Consistent marginals for the spin-(½, 1) Heisenberg dimerized J₁–J₂ chain with a staggered field along x and a Dzyaloshinskii–Moriya term

Each cell n ∈ ℤ has spins aₙ and bₙ of lengths ½ and 1 (ħ = 1), and

H = Σₙ [aₙ·bₙ + 0.5 (bₙ·aₙ₊₁ + aˣₙ) + 1.5 (aₙ·aₙ₊₁ + bₙ·bₙ₊₁) − 0.5 bˣₙ + 0.25 (aᶻₙbˣₙ − aˣₙbᶻₙ)].

Bound the ground-state energy per cell, e, by requiring a cluster's density matrix to look translation invariant.

Gaps and percentages come from the printed, rounded numbers, unless stated otherwise.

On the consecutive sites b₁, a₂, b₂, a₃, b₃ (written b₁…b₃), sharing each term equally among its copies gives

K = (1/2) (a₂·b₂ + a₃·b₃) + (1/4) (b₁·a₂ + b₂·a₃ + aˣ₂ + aˣ₃) + (3/2) a₂·a₃ + (3/4) (b₁·b₂ + b₂·b₃) − (1/6) (bˣ₁ + bˣ₂ + bˣ₃) + (1/8) (aᶻ₂bˣ₂ − aˣ₂bᶻ₂ + aᶻ₃bˣ₃ − aˣ₃bᶻ₃),

whose translates add up to H. The lowest of the 108 levels of K is −3.6420. So e ≥ −3.642 (bounds are verified and rounded outwards). Averaged over translations, the true state has the same reduced density matrix (marginal) on b₁a₂b₂ and b₂a₃b₃, and minimizing ⟨K⟩ under that condition raises the bound to −3.451. To see what matters, each row below requires one more operator to have the same mean on all its copies in the cluster. Each was picked for its gain and simplicity, from up to 13 tried at that step. Any last rows that gained almost nothing are left out.

operator | copies' means in the previous optimal density matrix | e ≥ | part of the full gain so far | lost if only this row is dropped (from unrounded values)
bˣₙ | 0.76, −0.50, 0.73 | −3.498 | 75% | 62%
aₙ·bₙ | −0.268, −0.347 | −3.486 | 82% | 8%
bₙ·aₙ₊₁ | 0.16, 0.24 | −3.471 | 90% | 9%
aˣₙ | 0.07, −0.09 | −3.467 | 92% | 2%
aᶻₙbˣₙ − aˣₙbᶻₙ | −0.095, −0.128 | −3.466 | 92% | 1%
(bᶻₙ)²(bˣₙ₊₁)² | 0.45, 0.33 | −3.464 | 93% | 0.7%

The multipliers of these conditions add terms that cancel between translates. Rounded, they give the certificate

K′ = 0.79 a₂·b₂ + 0.21 a₃·b₃ − 0.23 b₁·a₂ + 0.73 b₂·a₃ + 1.5 a₂·a₃ + 0.75 b₁·b₂ + 0.75 b₂·b₃ + 0.3 aˣ₂ + 0.2 aˣ₃ − 0.11 bˣ₁ − 0.29 bˣ₂ − 0.1 bˣ₃ + 0.24 (aᶻ₂bˣ₂ − aˣ₂bᶻ₂) + 0.01 (aᶻ₃bˣ₃ − aˣ₃bᶻ₃) + 0.01 (bᶻ₁)²(bˣ₂)² − 0.01 (bᶻ₂)²(bˣ₃)².

The lowest of the 108 levels of K′ is −3.4662. So e ≥ −3.467. The last row's −3.464 uses the multipliers before rounding, and the full −3.451 uses all the conditions, in separate certificates.

Matrix-product states of bond dimension χ give e ≤ −2.722 (χ = 2), −2.927 (χ = 4), −2.968 (χ = 8), −2.987 (χ = 16) and −2.990 (χ = 32). The best product state found has −2.200, so the correlation energy is about 0.790. The table's three lower bounds impose no condition, equal means for the terms of H, and equal marginals. The gap from the third to −2.990 is given relative to the correlation energy.

best cluster tried of each length | states | no condition | terms of H | marginals | gap | time
a₁…b₂ | 36 | −4.190 | −4.190 | −4.190 | 152% | 0.3 s
b₁…b₃ | 108 | −3.642 | −3.466 | −3.451 | 58% | 0.1 s
b₁…a₄ | 216 | −3.376 | −3.223 | −3.183 | 24% | 1 s

Hence −3.183 ≤ e ≤ −2.990. The lower bound comes from the marginals on b₁…a₄, by a separate certificate that is not printed. On b₁…a₄, operators outside H close 17% of the gap left at −3.223.

uncertified mean | optimum on 5 spins | on 6 | trial state
aₙ·bₙ | −0.246 | −0.474 | −0.526
bₙ·aₙ₊₁ | 0.220 | 0.312 | 0.352
aₙ·aₙ₊₁ | −0.702 | −0.438 | −0.386
bₙ·bₙ₊₁ | −1.486 | −1.427 | −1.322
aˣₙ | −0.006 | −0.033 | −0.041
bˣₙ | 0.018 | 0.038 | 0.046
aᶻₙbˣₙ − aˣₙbᶻₙ | −0.080 | −0.124 | −0.136
(bᶻₙ)²(bˣₙ₊₁)² | 0.407 | 0.410 | 0.426

The optimum has entropy 1.59 bits on b₁…b₃ but 2.76 on b₁a₂b₂, a drop that no translation-invariant state can have. On b₁…a₄ the drop is 0.44 bits.

With coefficient g on O = aᶻₙbˣₙ − aˣₙbᶻₙ, equal marginals within b₁…b₃ and freshly optimized trial states with χ ≤ 16 give:

g | e ≥ | e ≤ | product state | gap | ⟨O⟩ at the optimum | in the trial state
0.125 | −3.443 | −2.974 | −2.181 | 59% | −0.040 | −0.070
0.25 | −3.451 | −2.987 | −2.200 | 59% | −0.080 | −0.138
0.375 | −3.463 | −3.009 | −2.230 | 58% | −0.118 | −0.201
0.5 | −3.480 | −3.037 | −2.268 | 58% | −0.155 | −0.258
0.75 | −3.528 | −3.114 | −2.361 | 55% | −0.223 | −0.347